Building the Kantorovich potential of five electrons on 11 sites of a kagome lattice

A finite lattice model has five electrons, at most one per site. Along two unit vectors at 60°, the sites are A (1,0), B (2,0), C (3,0), D (4,0), E (1,1), F (3,1), G (0,2), H (1,2), J (2,2), K (3,2), L (1,3):

  A B C D
   E   F
  G H J K
     L

The softened Coulomb pair energy 300/√(r² + 9) is rounded to w = 95, 87, 83, 75, 71, 65 at squared distances r² = 1, 3, 4, 7, 9, 12. The mean occupations are ρ = A 0.3, B 0.4, C 0.3, D 0.2, E 0.6, F 0.4, G 0.6, H 0.9, J 0.5, K 0.3, L 0.5. A plan is a mixture of configurations (lists of occupied sites) with these means, and V is the least mean repulsion of any plan. No quantum state with these occupations has less.

The pair energies are
   B  C  D  E  F  G  H  J  K  L
A 95 83 71 95 75 87 83 75 65 71
B    95 83 95 87 83 87 83 75 75
C       95 87 95 75 83 87 83 75
D          75 95 65 75 83 87 71
E             83 95 95 87 75 83
F                75 87 95 95 83
G                   95 83 71 87
H                      95 83 95
J                         95 95
K                            87

Given any potential u on the sites, call a configuration's repulsion minus its sum of u its net energy. If c is the lowest of the 462 net energies, averaging gives V ≥ c + Σ u_i ρ_i. Start from u = 0. The lowest configuration is ADGKL, so V ≥ c = 71 + 87 + 65 + 71 + 65 + 87 + 71 + 71 + 87 + 87 = 762.

If every lowest configuration has at most k electrons in a set S, but ρ(S) > k, raising u on S by δ gains δ(ρ(S) − k), until a fuller configuration ties. Each step scans many sets for an S with a large gain. It lists the configurations that are lowest, then one that ties with them soonest and its present net energy.
1. S = BCEFHJ has ρ = 3.1 but gets none from ADGKL. ABDKL has 1 there, at 780, so δ = 18. Now u = (0, 18, 18, 0, 18, 18, 0, 18, 18, 0, 0), c = 762, V ≥ 817.8.
2. S = EFGHJKL has ρ = 3.8 but gets at most 3 from ABDKL, ACDGL, ADEKL, ADFGL, ADGKL. AEFKL has 4 there, at 812 − 18 − 18 = 776, so δ = 14. Now u = (0, 18, 18, 0, 32, 32, 14, 32, 32, 14, 14), c = 720, V ≥ 829.
3. S = HJL has ρ = 1.9 but gets 1 from ADEKL, ADFGL, ADGKL, AEFKL, DEFGL. ADEJL has 2 there, at 806 − 32 − 32 − 14 = 728, so δ = 8. Now u = (0, 18, 18, 0, 32, 32, 14, 40, 40, 14, 22), c = 712, V ≥ 836.2.
4. S = BCEFHJ has ρ = 3.1 but gets at most 2 from ADEJL, ADEKL, ADFGL, ADFHL, ADGJL, ADGKL, ADHJL, ADHKL, AEFKL, DEFGL. AEFJL has 3 there, at 842 − 32 − 32 − 40 − 22 = 716, so δ = 4. Now u = (0, 22, 22, 0, 36, 36, 14, 44, 44, 14, 22), c = 704, V ≥ 840.6.
5. S = BCEGHJ has ρ = 3.3 but gets at most 2 from ADEJL, ADFHL, ADHJL, AEFJL, AEFKL, DEFGL, DEFHL. BDEJL has 3 there, at 830 − 22 − 36 − 44 − 22 = 706, so δ = 2. Now u = (0, 24, 24, 0, 38, 36, 16, 46, 46, 14, 22), c = 700, V ≥ 843.2.
6. S = ABEGHL has ρ = 3.3 but gets at most 3 from ADEJL, ADHJL, AEFJL, BDEJL, BDGHJ, BDGJL, BEFJL, CEFHL, CEGJK, DEFGJ, DEFGL, DEFHL. BDEHL has 4 there, at 834 − 24 − 38 − 46 − 22 = 704, so δ = 4. Now u = (4, 28, 24, 0, 42, 36, 20, 50, 46, 14, 26), c = 688, V ≥ 844.4.
7. S = ABCEGK has ρ = 2.5 but gets at most 2 from ADEJL, ADHJL, AEFJL, BDEHL, BDEJL, BDGHJ, BDGJL, BEFHL, BEFJL, CEFHL, DEFGL, DEFHL. ACHKL has 3 there, at 808 − 4 − 24 − 50 − 14 − 26 = 690, so δ = 2. Now u = (6, 30, 26, 0, 44, 36, 22, 50, 46, 16, 26), c = 684, V ≥ 845.4.
8. S = ABCEGHJL has ρ = 4.1 but gets at most 4 from 23 configurations. ACHJL has 5 there, at 842 − 6 − 26 − 50 − 46 − 26 = 688, so δ = 4. Now u = (10, 34, 30, 0, 48, 36, 26, 54, 50, 16, 30), c = 668, V ≥ 845.8.
9. S = AFGH has ρ = 2.2 but gets at most 2 from 20 configurations. ACFHL has 3 there, at 830 − 10 − 30 − 36 − 54 − 30 = 670, so δ = 2. Now u = (12, 34, 30, 0, 48, 38, 28, 56, 50, 16, 30), c = 664, V ≥ 846.2.
10. S = EGHJL has ρ = 3.1 but gets at most 3 from ACFHL, ACHJL, ACHKL, AEFJL, BDGHJ, BEFHL, BFGHJ, CEFGL, CEFHL, CEGHK. DEGHJ has 4 there, at 848 − 48 − 28 − 56 − 50 = 666, so δ = 2. Now u = (12, 34, 30, 0, 50, 38, 30, 58, 52, 16, 32), c = 658, V ≥ 846.4.
11. S = ADFGHKL has ρ = 3.2 but gets 3 from ACHJL, AEFJL, BDGHJ, BEFHL, BFGHJ, CEFGL, CEFHL, CEGHK, DEGHJ. ACFHL has 4 there, at 830 − 12 − 30 − 38 − 58 − 32 = 660, so δ = 2. Now u = (14, 34, 30, 2, 50, 40, 32, 60, 52, 18, 34), c = 652, V ≥ 846.8.
12. S = ABEGHJKL has ρ = 4.1 but gets at most 4 from 16 configurations. AEHJK has 5 there, at 848 − 14 − 50 − 60 − 52 − 18 = 654, so δ = 2. Now u = (16, 36, 30, 2, 52, 40, 34, 62, 54, 20, 36), c = 644, V ≥ 847.
13. S = GL has ρ = 1.1 but gets at most 1 from 16 configurations. ADGJL has 2 there, at 788 − 16 − 2 − 34 − 54 − 36 = 646, so δ = 2. Now u = (16, 36, 30, 2, 52, 40, 36, 62, 54, 20, 38), c = 642, V ≥ 847.2.

The lowest configurations can now be mixed into ρ, and such a plan attains the bound:
probability | configuration | repulsion | sum of u
0.2 | AEFHL | 95 + 75 + 83 + 71 + 83 + 95 + 83 + 87 + 83 + 95 = 850 | 208
0.2 | BFGHJ | 87 + 83 + 87 + 83 + 75 + 87 + 95 + 95 + 83 + 95 = 870 | 228
0.2 | CEGHK | 87 + 75 + 83 + 83 + 95 + 95 + 75 + 95 + 71 + 83 = 842 | 200
0.1 | ACHJL | 83 + 83 + 75 + 71 + 83 + 87 + 75 + 95 + 95 + 95 = 842 | 200
0.1 | BDGJL | 83 + 83 + 83 + 75 + 65 + 83 + 71 + 83 + 87 + 95 = 808 | 166
0.1 | BEHKL | 95 + 87 + 75 + 75 + 95 + 75 + 83 + 83 + 95 + 87 = 850 | 208
0.1 | DEGHJ | 75 + 65 + 75 + 83 + 95 + 95 + 87 + 95 + 83 + 95 = 848 | 206
Hence V = 0.2·850 + 0.2·870 + 0.2·842 + 0.1·842 + 0.1·808 + 0.1·850 + 0.1·848 = 847.2, which is 113.69 below the mean field, Σ_{i<j} w_ij ρ_i ρ_j = 960.89. Relative to that 113.69, the gap was 75% initially, 9.7% after step 3, 1.6% after step 7, 0.70% after step 10 and 0.18% after step 12.